H₂⁺ at a bond length of 1 in a spheroidal cavity, lowest σu state: finding a lower bound with a short, complete proof

An electron moves around two fixed nuclei on the z axis: A, of charge 1, at z = −0.5, and B, of charge 1, at z = 0.5. Its distances are a from A and b from B. A hard wall confines it to a + b ≤ 1.5. E is the lowest level with angular momentum 0 about the z axis that is odd in z. In atomic units, without the constant Coulomb energy between A and B,
  H = −∇²/2 + V, with V = −1/a − 1/b.
A large variational calculation gives E ≈ 18.0151 (computed). The task is to prove a lower bound without a basis set, and to find an upper bound.

Use the prolate spheroidal coordinates λ = a + b and μ = a − b, and let p = λ² − μ², so that 1 ≤ λ ≤ 3/2, −1 ≤ μ ≤ 1 and V = −4λ/p. The lowest state is unique and has no nodes beyond those that its symmetry forces, so it is χ times a function of λ and μ that is even in μ, where χ = z. As ∇²χ = 0, ∇²(χf) = χΔf, where Δf = ∇²f + 2∇χ·∇f/χ. Then
  |∇λ|² = 4(λ² − 1)/p, |∇μ|² = 4(1 − μ²)/p, ∇λ·∇μ = 0, Δλ = 16λ/p − 8/(λp), Δμ = 8/(μp) − 16μ/p.

The local energy of φ = χ exp(−S) is
  W = Hφ/φ = V + ΔS/2 − |∇S|²/2.
For any state ψ of this form, integration by parts gives ⟨ψ|H − W|ψ⟩ = ∫|∇ψ − ψ∇φ/φ|²/2 ≥ 0, so E ≥ inf W (Barta's inequality). Here S must be finite inside the region. It may have cusps, but no kink across a surface, which would add a delta function to W. To be checked by hand, the proof must be short, so allow at most 20 terms in the numerator of W minus a constant, as one fraction in λ and μ. Limits are for ε → 0⁺. Proved bounds are rounded outwards.

A beam search adds simple terms to S one at a time, within that limit, with constants sized from the variational calculation. At each step it keeps up to three forms of S, judged by their gap to the computed E and the length of the numerator, and in all it tries about 30. The steps below retrace the winning form, and show in hindsight that all but the last fall short of the final bound. Each new term is compared with others that are picked afterwards, from those that do clearly worse, or from the best few of those that are too long for the search.

Start with S = αλ + β ln(1.5 − λ), for which
  W = −4α/(λp) + 4(2α − 1)λ/p + 4β/(λp(1.5 − λ)) − 8βλ/(p(1.5 − λ)) − 2β(λ² − 1)/(p(1.5 − λ)²) − 2(α − β/(1.5 − λ))²(λ² − 1)/p.
A search over simple configurations finds a few that bound inf W from above.
  At λ = 1.1, μ = 0 (in the midplane), W is W₁ = −42α²/121 + 210αβ/121 − 525β²/242 + 5680α/1331 − 34175β/2662 − 40/11.
  At λ = 1.4, μ = 1 (on the axis, 0.20 from B), W is W₂ = −2α² + 40αβ − 200β² + 365α/42 − 6025β/21 − 35/6.
So inf W ≤ 19W₁/20 + W₂/20 = −52α²/121 + 883αβ/242 − 11675β²/968 + 1003691α/223608 − 5934875β/223608 − 989/264, which is concave. Whatever the coefficients, that is at most 11.3.

Some candidates for a term γf, with all the coefficients optimized (computed):
  f | terms in the numerator | best γ | inf W
  1/λ² | 14 | no gain (meaning under about 1% of what is left to gain)
  ln(2 − μ²) | 21 | −1.1 | 14.9
  λμ² | 17 | 0.76 | 15.9
  μ² | 12 | 0.80 | 16.5
  μ⁴ | 18 | no gain
  ln(2 + λ² − μ²) | 27 | −1.8 | 14.7
Another candidate within the limit, μ²/(1 + λ), does better at this step. But the winning form has f = μ², for which Δf = 8(3 − 5μ²)/p, so that S = αλ + β ln(1.5 − λ) + γμ² and
  W = −4α/(λp) + 4γ(1 − μ²)/p + 8γ/p + 4(2α − 1)λ/p − 16γμ²/p − 8γ²μ²(1 − μ²)/p + 4β/(λp(1.5 − λ)) − 8βλ/(p(1.5 − λ)) − 2β(λ² − 1)/(p(1.5 − λ)²) − 2(α − β/(1.5 − λ))²(λ² − 1)/p.
A search over simple configurations finds a few that bound inf W from above.
  At λ = 1.5 − ε, μ = 0.5 (at the wall, 0.50 from B), ε²W tends to C₁ = −5β²/4 − 5β/4, which must not be negative.
  At λ = 1.1, μ = 0.75 (0.18 from B), W is W₁ = −24α²/37 + 120αβ/37 − 150β²/37 − 225γ²/74 + 22720α/2849 − 68350β/2849 + 300γ/259 − 1760/259.
  At λ = 1.2, μ = 0.5 (0.35 from B), W is W₂ = −88α²/119 + 1760αβ/357 − 8800β²/1071 − 150γ²/119 + 1880α/357 − 9200β/357 + 100γ/17 − 480/119.
So inf W ≤ 41W₁/100 + 59W₂/100 + 40C₁/9 = −3092α²/4403 + 279926αβ/66045 − 106249β²/8806 − 70107γ²/35224 + 4632598α/726495 − 26673667β/871794 + 17372γ/4403 − 113728/22015, which is concave. Whatever the coefficients, that is at most 17.

Some candidates for a term δf, with all the coefficients optimized (computed):
  f | terms in the numerator | best δ | inf W
  λμ² | 17 | no gain
  μ²/λ | 18 | 0.49 | 16.70
  1/(2 + μ) + 1/(2 − μ) | 36 | 1.1 | 16.90
  λ² | 14 | 0.61 | 17.38
  ln(2 − μ²) | 24 | −0.41 | 16.85
Another candidate within the limit, λ³, does better at this step. But the winning form has f = λ², for which Δf = 8(5λ² − 3)/p, so that S = αλ + β ln(1.5 − λ) + γμ² + δλ² and
  W = −4α/(λp) + 4δ(λ² − 1)/p + 4γ(1 − μ²)/p + 8(γ − δ)/p + 4(2α − 1)λ/p + 16δλ²/p − 16γμ²/p − 8γ²μ²(1 − μ²)/p + 4β/(λp(1.5 − λ)) − 8βλ/(p(1.5 − λ)) − 2β(λ² − 1)/(p(1.5 − λ)²) − 2(α + 2δλ − β/(1.5 − λ))²(λ² − 1)/p.
A search over simple configurations finds a few that bound inf W from above.
  At λ = 1.5 − ε, μ = 1 (at the wall, on the axis, 0.25 from B), ε²W tends to C₁ = −2β² − 2β, which must not be negative.
  At λ = 1.05, μ = 2/3 (0.19 from B), W is W₁ = −738α²/2369 + 3280αβ/2369 − 15498αδ/11845 − 32800β²/21321 + 6888βδ/2369 − 64000γ²/21321 − 162729δ²/118450 + 115680α/16583 − 2543200β/149247 + 11200γ/2369 + 36180δ/2369 − 15120/2369.
  At λ = 1.15, μ = 0.5 (0.33 from B), W is W₂ = −86α²/143 + 3440αβ/1001 − 1978αδ/715 − 34400β²/7007 + 7912βδ/1001 − 200γ²/143 − 22747δ²/7150 + 52640α/9867 − 9743200β/483483 + 2800γ/429 + 5780δ/429 − 1840/429.
  At λ = 1.3, μ = 2/3 (0.32 from B), W is W₃ = −1242α²/1121 + 12420αβ/1121 − 32292αδ/5605 − 31050β²/1121 + 32292βδ/1121 − 16000γ²/10089 − 209898δ²/28025 + 85680α/14573 − 832050β/14573 + 2800γ/1121 + 19620δ/1121 − 4680/1121.
So inf W ≤ W₁/2 + W₂/5 + 3W₃/10 + 5C₁/3 = −231053554α²/379757807 + 12503085846αβ/2658304649 − 27873009403αδ/9493945175 − 2243127293975β²/167473192887 + 31039758026βδ/2658304649 − 7711811240γ²/3417820263 − 677884924637δ²/189878903500 + 50391169064α/7974913947 − 5528700823535β/167473192887 + 5033946680γ/1139273421 + 17751521740δ/1139273421 − 6039837476/1139273421, which is concave. Whatever the coefficients, that is at most 17.56.

Some candidates for a term ηf, with all the coefficients optimized (computed):
  f | terms in the numerator | best η | inf W
  ln(2 + λ² − μ²) | 38 | −0.48 | 17.48
  μ⁴ | 20 | 0.096 | 17.81
  μ⁶ | 26 | 0.067 | 17.78
The winning form has f = μ⁴, for which Δf = 16(5μ² − 7μ⁴)/p, so that S = αλ + β ln(1.5 − λ) + γμ² + δλ² + ημ⁴.
The optimum has α ≈ −0.201, β ≈ −1.00, γ ≈ 0.790, δ ≈ 0.641 and η ≈ 0.0959. To leave room to round the coefficients, aim for E ≥ 17.78.

Round the coefficients to fractions one at a time, optimizing the rest again. Repeat with larger denominators, and keep the shortest proof found. With S = −0.2λ − ln(1.5 − λ) + 0.79μ² + 0.64λ² + 0.096μ⁴,
  p(V − 17.78) = −4λ − 17.78λ² + 17.78μ²
  pΔS/2 = 0.8/λ − 7.68 − 1.6λ + 12.8λ² − 4/(λ(1.5 − λ)) + 8λ/(1.5 − λ) − 2/(1.5 − λ)² + 2λ²/(1.5 − λ)² + 9.48 − 11.96μ² − 5.376μ⁴
  p|∇S|²/2 = 2(λ² − 1)(−0.2 + 1.28λ + 1/(1.5 − λ))² + 2(1 − μ²)(1.58μ + 0.384μ³)²
The variables separate, as p(W − 17.78) = F + G with
  F = 0.8/λ − 7.68 − 5.6λ − 4.98λ² − 4/(λ(1.5 − λ)) + 8λ/(1.5 − λ) − 2/(1.5 − λ)² + 2λ²/(1.5 − λ)² − 2(λ² − 1)(−0.2 + 1.28λ + 1/(1.5 − λ))²
  G = 9.48 + 5.82μ² − 5.376μ⁴ − 2(1 − μ²)(1.58μ + 0.384μ³)²
Numerically, F is lowest near λ = 1.00, at −9.4600, and G near μ = 0.77, at 9.4634. As p > 0, it is enough to prove F ≥ −9.462 and G ≥ 9.462.
Clearing the denominators of F,
  N = 2500λ(3 − 2λ)(9.462 + F) = −14000 + 5965λ + 6610λ² + 23746λ³ − 9004λ⁴ − 29696λ⁵ + 16384λ⁶
Put λ = 3/2 − v/2, with 0 ≤ v ≤ 1. Then
  4N = 22000 − 118685v + 233833v² − 203741v³ + 80309v⁴ − 14720v⁵ + 1024v⁶ = (1 − 3v + 2v²)²(8685 + 274v²) + 20(1 − 2v)²(1 − v)(345 + 62v²) + v²(1 − v³)(50 + 77v) + (1 − v)⁵(6415 + v²) + 13v² + v³ + 2v⁴ + 3v⁵ + v⁷
Clearing the denominators of G,
  M = 62500(G − 9.462) = 1125 + 51700μ² − 175630μ⁴ + 133248μ⁶ + 18432μ⁸
Using the symmetry, take 0 ≤ μ ≤ 1. Then
  M = 1125 + 51700μ² − 175630μ⁴ + 133248μ⁶ + 18432μ⁸
    Its terms come closest to cancelling near μ² = 0.6, so try simple squares, including some that are small there, and choose among them by linear programming:
    = 10(3 − 5μ²)²(6 + 620μ² + 73μ⁴) + 575(1 − 2μ²)² + 10 + 148μ⁶ + 182μ⁸
In the final forms, every term is a product of squares and of factors that are nonnegative in the allowed ranges, so W ≥ 17.78 everywhere, and E ≥ 17.78.

For an upper bound, try ψ = χP, with P equal to (1.5 − λ) times a polynomial. With the parameters optimized (computed), a constant polynomial gives 21.359. Add up to three more terms, one at a time, for as long as each closes at least 5% of the gap to the computed E and leaves the working short.
For the first of them, seven candidates are tried. The best, and a few of those that do clearly worse, would give:
  λ²μ²: 18.685
  μ⁴: 19.821
  μ²: 19.499
Keep λ²μ².
The other six are tried for the next term, and are listed in the same way:
  λ: 18.559
  μ²: 18.676
  λμ²: 18.676
  μ⁴: 18.685
Keep λ.
The other five are tried for the next term, and are listed in the same way:
  μ²: 18.044
  λμ²: 18.064
  μ⁴: 18.400
Keep μ².

Take S = 0 and P = (1.5 − λ)(49 − 25λ − 20μ² + 6λ²μ²). By the variational principle E ≤ ⟨WP² + |∇P|²/2⟩/⟨P²⟩, where ⟨X⟩ is the mean of X with weight |χ|². Here
  W = V + ΔS/2 − |∇S|²/2 = −4λ/p
  P² = 21609/4 − 25431λ/2 + 44629λ²/4 − 4410μ² − 4325λ³ + 8130λμ² + 625λ⁴ − 3637λ²μ² + 900μ⁴ − 1439λ³μ² − 1200λμ⁴ + 1488λ⁴μ² − 140λ²μ⁴ − 300λ⁵μ² + 720λ³μ⁴ − 159λ⁴μ⁴ − 108λ⁵μ⁴ + 36λ⁶μ⁴
  |∇P|²/2 = (−0.5(29929 − 28240μ² + 16000μ⁴) + 4λ(4325 − 1843μ² + 2040μ⁴) + 1.5λ²(6643 − 11912μ² + 1808μ⁴) − 4λ³(4325 − 1783μ² + 756μ⁴) + 4λ⁴(1250 + 2139μ² − 42μ⁴) − 144λ⁵(31μ² + 3μ⁴) + 72λ⁶(4μ² + 5μ⁴))/p
The volume element times |χ|² is proportional to λ²μ²(λ² − μ²), with μ from 0 to 1 and λ from 1 to 1.5. Every integrand is then a polynomial.
With the exact means, ⟨P²⟩ ≈ 9.17969 and ⟨WP² + |∇P|²/2⟩ ≈ 165.634, which proves E ≤ 18.044.

Together, 17.78 ≤ E ≤ 18.044, a window of 0.264.